Ranking 4 shapes of H₆⁵⁺

Shape I: Sites 1–6 are fixed in the xy plane at (0,1), (1,0), (1,2), (3,2), (4,1) and (5,2), with x in units of 0.7 and y in units of 0.7√3.
Shape II: Sites 1–6 are fixed in the xy plane at (0,0), (2,0), (3,1), (4,0), (5,1) and (7,1), with x in units of 0.7 and y in units of 0.7√3.
Shape III: Sites 1–6 are fixed in the xy plane at (0,0), (1,1), (2,2), (3,1), (5,1) and (6,2), with x in units of 0.7 and y in units of 0.7√3.
Shape IV: Sites 1–6 are fixed in the xy plane at (0,0), (1,1), (3,1), (4,2), (6,2) and (8,2), with x in units of 0.7 and y in units of 0.7√3.
Each site holds a proton. An electron in ℝ³ has H = −½Δ − Σ Zᵢ/rᵢ in atomic units, Zᵢ being the 6 charges and rᵢ its distances to them. How do I, II, III and IV rank by the ground energy E, and by E + U with the nuclear repulsion U?

Bounds are rounded outwards (lower ones down, upper ones up). Differences and the percentage come from the printed bounds.

First, each one's point group, its repulsion, and the upper bound from an atomic orbital exp(−Zᵢrᵢ) on the best site:
I (Cs): U = 6/1.4 + 4/√5.88 + 3/2.8 + 2/√13.72 is in [7.5466, 7.5467]. Site 4 feels the potential 3/1.4 + 1/2.42 + 1/2.8 ≈ 2.91, and gives E ≤ −3.08.
II (C₂h): U = 7/1.4 + 3/√5.88 + 2/2.8 + 2/√13.72 + 1/√25.48 is in [7.6895, 7.6896]. Site 3 feels the potential 3/1.4 + 1/2.42 + 1/2.8 ≈ 2.91, and gives E ≤ −3.08.
III (Cs): U = 6/1.4 + 3/√5.88 + 3/2.8 + 2/√13.72 + 1/√23.52 is in [7.3404, 7.3405]. Site 4 feels the potential 3/1.4 + 2/2.42 ≈ 2.97, and gives E ≤ −3.13.
IV (Cs): U = 5/1.4 + 3/√5.88 + 1/2.8 + 3/√13.72 + 1/√23.52 + 1/√25.48 + 1/√37.24 is in [6.5438, 6.5439]. Site 3 feels the potential 2/1.4 + 2/2.42 + 1/3.70 ≈ 2.53, and gives E ≤ −2.79.

By Lieb's monotonicity theorem, E can't fall if none of the 15 distances shrinks.
E(I) ≤ E(IV): sending I's sites 1–6 to IV's 2, 1, 3, 4, 5, 6 stretches R₁₅ from 2.8 to 3.70, R₁₆ from 3.70 to 5.05, R₂₄ from 2.8 to 3.70, R₂₅ from 2.42 to 4.85, R₂₆ from 3.70 to 6.10, R₃₆ from 2.8 to 3.70 and 1 more.
E(II) ≤ E(IV): going from one to the other stretches R₁₄ from 2.8 to 3.70, R₁₅ from 3.70 to 4.85, R₁₆ from 5.05 to 6.10, R₂₄ from 1.4 to 2.42, R₂₅ from 2.42 to 3.70, R₂₆ from 3.70 to 5.05 and 3 more.
E(III) ≤ E(IV): sending III's sites 1–6 to IV's 6, 5, 4, 3, 2, 1 stretches R₁₄ from 2.42 to 3.70, R₁₅ from 3.70 to 5.05, R₁₆ from 4.85 to 6.10, R₂₄ from 1.4 to 2.42, R₂₅ from 2.8 to 3.70, R₂₆ from 3.70 to 4.85 and 1 more.

Write E = −k²/2. Relative to −½Δ + k²/2, each k/rᵢ has the eigenvalue 1/n on the nth shell of Sturmians (hydrogen orbitals with exponent k) about its site. Raising these to 1/(N+1) past shell N can only strengthen the attraction, and dropping them only weaken it, so finite matrices enclose E (Birman–Schwinger). The table has these enclosures, and how many of the 6 pairs they order.
N | I | II | III | IV | by E | by E+U | time
2 | [−4.16, −2.32] | [−4.28, −2.49] | [−4.18, −2.32] | [−4.03, −1.98] | 0 | 0 | 0.2 s
4 | [−3.53, −3.25] | [−3.71, −3.34] | [−3.56, −3.20] | [−3.23, −2.72] | 2 | 2 | 0.2 s
6 | [−3.484, −3.435] | [−3.655, −3.592] | [−3.498, −3.439] | [−3.13, −3.00] | 5 | 5 | 0.4 s
8 | [−3.476, −3.458] | [−3.646, −3.625] | [−3.488, −3.468] | [−3.108, −3.071] | 5 | 6 | 1.2 s
10 | [−3.4725, −3.4637] | [−3.6422, −3.6327] | [−3.4850, −3.4751] | [−3.103, −3.086] | 6 | 6 | 3.7 s

With the best bounds above, the differences in E are III − II in [0.147, 0.168], I − III in [0.002, 0.022] and IV − I in [0.360, 0.387]. So II < III < I < IV. The widest enclosure is 3.2% of the least difference between II and IV, 0.5297. Despite a smaller U, III binds the electron better than I. The single orbitals wrongly put III below II. The differences in E + U are III − IV in [0.397, 0.425], II − III in [0.181, 0.202] and I − II in [0.017, 0.036]. So IV < III < II < I. II beats I although its nuclei repel more.